Lower bounds from spin-reflection positivity for the cinnamyl radical in the Hubbard model

The molecule is C₉H₉, with the SMILES [CH2]C=Cc1ccccc1. Its nine carbons, numbered in that order, have one π orbital each, and the nine bonds are 1–2–…–9 and 4–9. The Hamiltonian is H = −t Σ hᵢⱼ + U Σ nᵢ↑nᵢ↓, where hᵢⱼ = Σσ (c†ᵢσ cⱼσ + h.c.) hops along a bond. Here t = 1 and U = 2, so energies are in units of t.

E(M) is the lowest energy of this finite lattice model with nine π electrons and Sᶻ = M, that is, with total spin at least M. We certify these energies and the spin gap.

Bounds are rounded outwards (lower ones down, upper ones up), unless marked ≈. Differences and percentages come from the printed numbers, and errors marked < are rounded up.

Atoms 1, 3, 5, 7 and 9 form one sublattice, against four in the other, and we start from half the difference, M = 1/2. Exchange particles and holes for the down spins, with a sign on one sublattice. A state becomes a 126×126 matrix W, indexed by the occupations a of five up electrons and b of five down holes. H acts as L(W) = TW + WT + D∘W, where T is the spinless hopping, ∘ multiplies entries, and D(a, b) = 10 − 2a·b. The cross term is minus a Gram matrix.

Replacing a Hermitian W by |W| can't raise that term and changes no other, so some lowest state has W₀ ⪰ 0 (Lieb). If W ≻ 0 and L(W) ⪰ eW, then E(1/2) tr(W₀W) = tr(W₀L(W)) ≥ e tr(W₀W). This matrix form of Barta's bound needs only 126×126 factorizations for 15,876 amplitudes. The Hückel levels are ±2.149, ±1.543, ±1 (twice) and 0. W = 1 has L(W) = 2T, so the lowest five give e ≈ 2×(−5.692) = −11.384. The best determinant found gives −7.12585 and a converged Lanczos vector −7.66886. Errors below are measured from the latter, as shares of the correlation energy between the two, 0.54301.

The matrix exp(−βT) is a projected spin-density-wave state, and multiplying its entries by exp(−gD), a Gutzwiller factor, keeps it positive. With tr W² = 1 and δ = 10⁻⁷ added to the diagonal, the largest e and the Rayleigh quotient bracket E(1/2) (a dash is below −100):

β | g = 0 | g = 0.05 | g = 0.1 | g = 0.2 | g = 0.3
0.3 | [−9.1, −4.6] | [−9.3, −4.3] | [−9.4, −4.0] | [−9.7, −3.4] | [−9.9, −2.9]
0.5 | [−8.34, −6.1] | [−8.49, −5.9] | [−8.65, −5.6] | [−9.0, −5.0] | [−9.3, −4.4]
0.7 | [−16.7, −6.85] | [−8.20, −6.77] | [−8.21, −6.6] | [−8.51, −6.1] | [−8.9, −5.5]
1.5 | [–, −7.18] | [−40, −7.39] | [−16.5, −7.51] | [−8.00, −7.49] | [−8.21, −7.18]
3 | [–, −7.06] | [−60, −7.32] | [−27, −7.50] | [−20, −7.618] | [−16.1, −7.43]
10 | [–, −7.02] | [–, −7.29] | [–, −7.47] | [–, −7.602] | [–, −7.43]

The best lower bound here, at β = 1.5 and g = 0.2, errs by 61%, and the best upper bound, at β = 3 and g = 0.2, by 9.4%. The latter state's own lower bound is worse than that of W = 1. Lanczos vectors grown from W = 1 needn't be positive, so δ is tuned for their lower bounds.

steps | least eigenvalue of W | δ | E(1/2) ≥ | error | E(1/2) ≤ | error
4 | −0.04 | 0.1 | −8.72 | 194% | −6.384 | 237%
8 | −0.01 | 0.1 | −8.12 | 83% | −7.586 | 15%
12 | −0.001 | 0.01 | −8.12 | 83% | −7.6666 | 0.42%
16 | −10⁻⁴ | 0.001 | −7.98 | 57% | −7.66872 | 0.026%
24 | 2×10⁻⁶ | 10⁻⁴ | −7.6768 | 1.5% | −7.66886 | <0.002%

After 63 Lanczos steps, W's eigenvalues begin 0.936, 0.189, 0.160, 0.120 and 0.116. With δ = 10⁻⁷ it proves −7.66888 ≤ E(1/2) ≤ −7.66886, in 0.1 s. Other sectors go the same way.

M | size of W | free electrons | E(M) ≥ | E(M) ≤ | E(M) − E(M − 1)
1/2 | 126 | −11.384 | −7.6689 | −7.6688 | –
3/2 | 84 | −9.384 | −6.3264 | −6.3263 | [1.3424, 1.3426]
5/2 | 36 | −7.384 | −4.8186 | −4.8185 | [1.5077, 1.5079]
7/2 | 9 | −4.298 | −2.8181 | −2.8180 | [2.0004, 2.0006]
9/2 | 1 | 0.000 | 0.0000 | 0.0000 | [2.8180, 2.8181]

So the ground state is a doublet, and the lowest state of higher spin is 1.3424 to 1.3426 above it, against 2.000 for free electrons.